Ground state of a quantum graph with one independent loop and eight Dirichlet ends

The wires are AC, BD, DF, DG, GI, IJ, AO, GO, HO, IO, JO, JO of length 1; AB, BC, DE, EH, HK, CO, EO of length 3. On each, the Hamiltonian is −d²/dx². At an end marked O, ψ = 0. At the vertices A to K, ψ is continuous and its outgoing slopes add up to zero. Bound the lowest level λ₁.

Bounds are rounded outwards (lower ones down, upper ones up), and the tabulated energies are rounded up. Gaps come from the printed bounds.

The total length is 33, and cutting DF or HK would isolate a part from O, so rearrangement onto an interval with one free end gives λ₁ ≥ π²/4356 ≥ 0.00226.

The torsion function w solves −w″ = 1. Its vertex values, named after the vertices, obey Σ(own − neighbour's)/ℓ = Σℓ/2, summed over a vertex's wires, of lengths ℓ:

14A − 2B − 6C = 15
−2A + 10B − 2C − 6D = 21
−6A − 2B + 10C = 21
−3B + 10D − E − 3F − 3G = 9
−2D + 6E − 2H = 27
−2D + 2F = 1
−2D + 6G − 2I = 3
−2E + 10H − 2K = 21
−2G + 6I − 2J = 3
−2I + 6J = 3
−2H + 2K = 9

So (A, B, C, D, E, F, G, H, I, J, K) = (2709, 4785, 3561, 4254, 4470, 4487, 2020, 2865, 1107, 602, 4962)/466.

wire | ℓ | w, with x from the first end | maximum | ∫w | ∫w²
AB | 3 | 2709/466 + 1391x/466 − x²/2 | 10.27 at x = 1391/466 | 26.37 | 237.1
AC | 1 | 2709/466 + 1085x/466 − x²/2 | 7.642 at C | 6.81 | 46.7
BC | 3 | 4785/466 + 291x/466 − x²/2 | 10.46 at x = 291/466 | 29.11 | 284.6
BD | 1 | 4785/466 − 149x/233 − x²/2 | 10.27 at B | 9.78 | 95.8
DE | 3 | 2127/233 + 771x/466 − x²/2 | 10.50 at x = 771/466 | 30.33 | 307.1
DF | 1 | 2127/233 + x − x²/2 | 9.629 at F | 9.46 | 89.6
DG | 1 | 2127/233 − 2001x/466 − x²/2 | 9.129 at D | 6.82 | 48.4
EH | 3 | 2235/233 + 82x/233 − x²/2 | 9.654 at x = 82/233 | 25.86 | 226.2
GI | 1 | 1010/233 − 340x/233 − x²/2 | 4.335 at G | 3.44 | 12.1
HK | 3 | 2865/466 + 3x − x²/2 | 10.648 at K | 27.44 | 256.5
IJ | 1 | 1107/466 − 136x/233 − x²/2 | 2.376 at I | 1.92 | 3.8
AO | 1 | 2709/466 − 1238x/233 − x²/2 | 5.813 at A | 2.99 | 11.8
CO | 3 | 3561/466 − 244x/233 − x²/2 | 7.642 at C | 13.71 | 77.6
EO | 3 | 2235/233 − 791x/466 − x²/2 | 9.592 at E | 16.64 | 115.6
GO | 1 | 1010/233 − 1787x/466 − x²/2 | 4.335 at G | 2.25 | 6.6
HO | 1 | 2865/466 − 1316x/233 − x²/2 | 6.148 at H | 3.16 | 13.1
IO | 1 | 1107/466 − 437x/233 − x²/2 | 2.376 at I | 1.27 | 2.1
JO | 1 | 301/233 − 369x/466 − x²/2 | 1.292 at J | 0.73 | 0.7
JO | 1 | 301/233 − 369x/466 − x²/2 | 1.292 at J | 0.73 | 0.7

For a positive function, the least value of −w″/w is a lower bound (Barta), so λ₁ ≥ 1/max w ≥ 0.09391. As a trial state, w gives λ₁ ≤ ∫w/∫w² ≈ 218.8/1836, at most 0.1192.

Grounding one more vertex (ψ = 0 there) gives a lowest level of at most λ₂. The new torsion function peaks at 10.50 for A, 10.14 for B, 10.48 for C, 108/11 for D, 8.983 for E, 10.24 for F, 10.39 for G, 10.10 for H, 10.59 for I, 10.64 for J and 10.33 for K. With E grounded it has A = 2223/422, B = 3585/422, C = 2937/422, D = 1389/211, F = 2989/422, G = 710/211, H = 15/4, I = 849/422, J = 247/211, K = 33/4 and peaks on BC, so Barta gives λ₂ ≥ 0.111.

With more digits, the energy of w is 218.83/1836.0 ≈ 0.11919, and its variance is 33/1836.0 − 0.11919² ≈ 0.003768. Temple's inequality needs λ₂ above that energy, so 0.111 is of no use with w. Each further step solves −v″ = w and replaces w by v. The table gives its energy and variance, and Temple's bound both with λ₂ ≥ 0.111 and with λ₂ ≥ 0.156, which an exact count of levels proves.

step | upper | variance | lower, with 0.111 | with 0.156 | smaller gap/upper | time so far
1 | 0.1192 | 0.003768 | no bound | 0.0168 | 86% | <1 ms
2 | 0.11666 | 3.3×10⁻⁵ | no bound | 0.11582 | 0.72% | 3 ms
3 | 0.116565 | 3.2×10⁻⁶ | no bound | 0.116483 | 0.070% | 6 ms
4 | 0.116535 | 1.5×10⁻⁶ | no bound | 0.116496 | 0.033% | 9 ms